Temple's inequality for a sextic potential on the line

(a) A particle on the line has H = −d²/dx² + V with V = x⁶ − x⁴/2 + 4x² (ħ²/2m = 1). E₀ is its lowest energy. Enclose E₀ from the mean and variance of H in simple states, with a proved bound on the next level.
(b) As in (a), with V = x⁶ − x⁴ + 4x².

Bounds are rounded outwards (lower ones down, upper ones up), and energy variances are rounded up. Gaps and percentages come from the rounded numbers as printed.

(a) The ground state has no node, so work among even states. By symmetry all formulas are written for x > 0.

Let E₁ be the next level in this sector. The harmonic potential V₀ = 25x²/4 has levels eₙ = (5/2)(4n + 1). Since
  V − V₀ + 15/8 = x⁶ − x⁴/2 − 9x²/4 + 15/8 = (x² − 1)²(x² + 11/8) + (1/8)(x² − 2)² ≥ 0
min–max gives E₁ ≥ 25/2 − 15/8 = 85/8.

If E₁ ≥ ρ, then (H − E₀)(H − ρ) ≥ 0, so a state of mean energy η < ρ and variance σ² gives Temple's bounds η − σ²/(ρ − η) ≤ E₀ ≤ η. Take ρ = 85/8.

For ψ = φ = e^(−5x²/4), (H − 5/2)ψ = (x⁶ − x⁴/2 − 9x²/4)φ. Averaging over the normalized φ², ⟨xⁿ⁺²⟩/⟨xⁿ⟩ = (n + 1)/5, so ⟨x²⟩ = 1/5, ⟨x⁴⟩ = 3/25, ⟨x⁶⟩ = 3/25, ⟨x⁸⟩ = 21/125, ⟨x¹⁰⟩ = 189/625 and ⟨x¹²⟩ = 2079/3125. Then
  (ψ, (H − 5/2)ψ) = ⟨x⁶ − x⁴/2 − 9x²/4⟩ = 3/25 − 3/50 − 9/20 = −39/100
  ‖(H − 5/2)ψ‖² = ⟨x¹² − x¹⁰ − 17x⁸/4 + 9x⁶/4 + 81x⁴/16⟩ = 2079/3125 − 189/625 − 357/500 + 27/100 + 243/400 = 26319/50000
so η = 5/2 − 39/100 = 211/100 and σ² = 26319/50000 − (39/100)² < 0.375. Thus E₀ ≥ 211/100 − 0.375/(85/8 − 211/100) > 2.0659.

For ψ = (1 + 2x²/5)φ with φ = e^(−3x²/2), (H − 2)ψ = (2x⁸/5 + 4x⁶/5 − 5x⁴/2 + x²/5 + 1/5)φ. Averaging over the normalized φ², ⟨xⁿ⁺²⟩/⟨xⁿ⟩ = (n + 1)/6, so ⟨x²⟩ = 1/6, ⟨x⁴⟩ = 1/12, ⟨x⁶⟩ = 5/72, ⟨x⁸⟩ = 35/432, ⟨x¹⁰⟩ = 35/288, ⟨x¹²⟩ = 385/1728, ⟨x¹⁴⟩ = 5005/10368 and ⟨x¹⁶⟩ = 25025/20736. Then
  ‖ψ‖² = ⟨4x⁴/25 + 4x²/5 + 1⟩ = 1/75 + 2/15 + 1 = 86/75
  (ψ, (H − 2)ψ) = ⟨4x¹⁰/25 + 18x⁸/25 − x⁶/5 − 121x⁴/50 + 7x²/25 + 1/5⟩ = 7/360 + 7/120 − 1/72 − 121/600 + 7/150 + 1/5 = 49/450
  ‖(H − 2)ψ‖² = ⟨4x¹⁶/25 + 16x¹⁴/25 − 34x¹²/25 − 96x¹⁰/25 + 673x⁸/100 − 17x⁶/25 − 24x⁴/25 + 2x²/25 + 1/25⟩ = 1001/5184 + 1001/3240 − 1309/4320 − 7/15 + 4711/8640 − 17/360 − 2/25 + 1/75 + 1/25 = 6601/32400
so η = 2 + (49/450)/(86/75) = 1081/516 and σ² = (6601/32400)/(86/75) − (49/516)² < 0.169. Thus E₀ ≥ 1081/516 − 0.169/(85/8 − 1081/516) > 2.0751.

So 2.0751 ≤ E₀ ≤ 2.0950, a gap of 0.95% of the zero-point energy. Numerically (uncertified) E₀ ≈ 2.08944. On the same scale the lower bounds 2.0659 and 2.0751 miss it by 1.1% and 0.69%, and the upper bounds 2.1100 and 2.0950 by 0.98% and 0.27%. By Eckart's inequality the last state has a squared overlap of at least (ρ − η)/(ρ − E₀) ≥ (8803/1032)/(85/8 − 2.0751) ≥ 0.9976 with the true one.

(b) The harmonic potential V₀ = 4x² has levels eₙ = 2(4n + 1). Since
  V − V₀ + 1/6 = x⁶ − x⁴ + 1/6 = (x² − 2/3)²(x² + 1/3) + 1/54 ≥ 0
min–max gives E₁ ≥ 10 − 1/6 = 59/6.

Take ρ = 59/6.

For ψ = φ = e^(−5x²/4), (H − 5/2)ψ = (x⁶ − x⁴ − 9x²/4)φ. Averaging over the normalized φ², ⟨xⁿ⁺²⟩/⟨xⁿ⟩ = (n + 1)/5, so ⟨x²⟩ = 1/5, ⟨x⁴⟩ = 3/25, ⟨x⁶⟩ = 3/25, ⟨x⁸⟩ = 21/125, ⟨x¹⁰⟩ = 189/625 and ⟨x¹²⟩ = 2079/3125. Then
  (ψ, (H − 5/2)ψ) = ⟨x⁶ − x⁴ − 9x²/4⟩ = 3/25 − 3/25 − 9/20 = −9/20
  ‖(H − 5/2)ψ‖² = ⟨x¹² − 2x¹⁰ − 7x⁸/2 + 9x⁶/2 + 81x⁴/16⟩ = 2079/3125 − 378/625 − 147/250 + 27/50 + 243/400 = 30999/50000
so η = 5/2 − 9/20 = 41/20 and σ² = 30999/50000 − (9/20)² < 0.418. Thus E₀ ≥ 41/20 − 0.418/(59/6 − 41/20) = 93227/46700 > 1.9962.

For ψ = (1 + 3x²/5)φ with φ = e^(−3x²/2), (H − 2)ψ = (3x⁸/5 + 2x⁶/5 − 4x⁴ + 14x²/5 − 1/5)φ. Averaging over the normalized φ², ⟨xⁿ⁺²⟩/⟨xⁿ⟩ = (n + 1)/6, so ⟨x²⟩ = 1/6, ⟨x⁴⟩ = 1/12, ⟨x⁶⟩ = 5/72, ⟨x⁸⟩ = 35/432, ⟨x¹⁰⟩ = 35/288, ⟨x¹²⟩ = 385/1728, ⟨x¹⁴⟩ = 5005/10368 and ⟨x¹⁶⟩ = 25025/20736. Then
  ‖ψ‖² = ⟨9x⁴/25 + 6x²/5 + 1⟩ = 3/100 + 1/5 + 1 = 123/100
  (ψ, (H − 2)ψ) = ⟨9x¹⁰/25 + 21x⁸/25 − 2x⁶ − 58x⁴/25 + 67x²/25 − 1/5⟩ = 7/160 + 49/720 − 5/36 − 29/150 + 67/150 − 1/5 = 21/800
  ‖(H − 2)ψ‖² = ⟨9x¹⁶/25 + 12x¹⁴/25 − 116x¹²/25 + 4x¹⁰/25 + 18x⁸ − 564x⁶/25 + 236x⁴/25 − 28x²/25 + 1/25⟩ = 1001/2304 + 1001/4320 − 2233/2160 + 7/360 + 35/24 − 47/30 + 59/75 − 14/75 + 1/25 = 3523/19200
so η = 2 + (21/800)/(123/100) = 663/328 and σ² = (3523/19200)/(123/100) − (7/328)² < 0.149. Thus E₀ ≥ 663/328 − 0.149/(59/6 − 663/328) > 2.0022.

So 2.0022 ≤ E₀ ≤ 2.0214, a gap of 0.95% of the zero-point energy. Numerically (uncertified) E₀ ≈ 2.01758. On the same scale the lower bounds 1.9962 and 2.0022 miss it by 1.1% and 0.76%, and the upper bounds 2.0500 and 2.0214 by 1.6% and 0.19%. By Eckart's inequality the last state has a squared overlap of at least (ρ − η)/(ρ − E₀) ≥ (7687/984)/(59/6 − 2.0022) ≥ 0.9975 with the true one.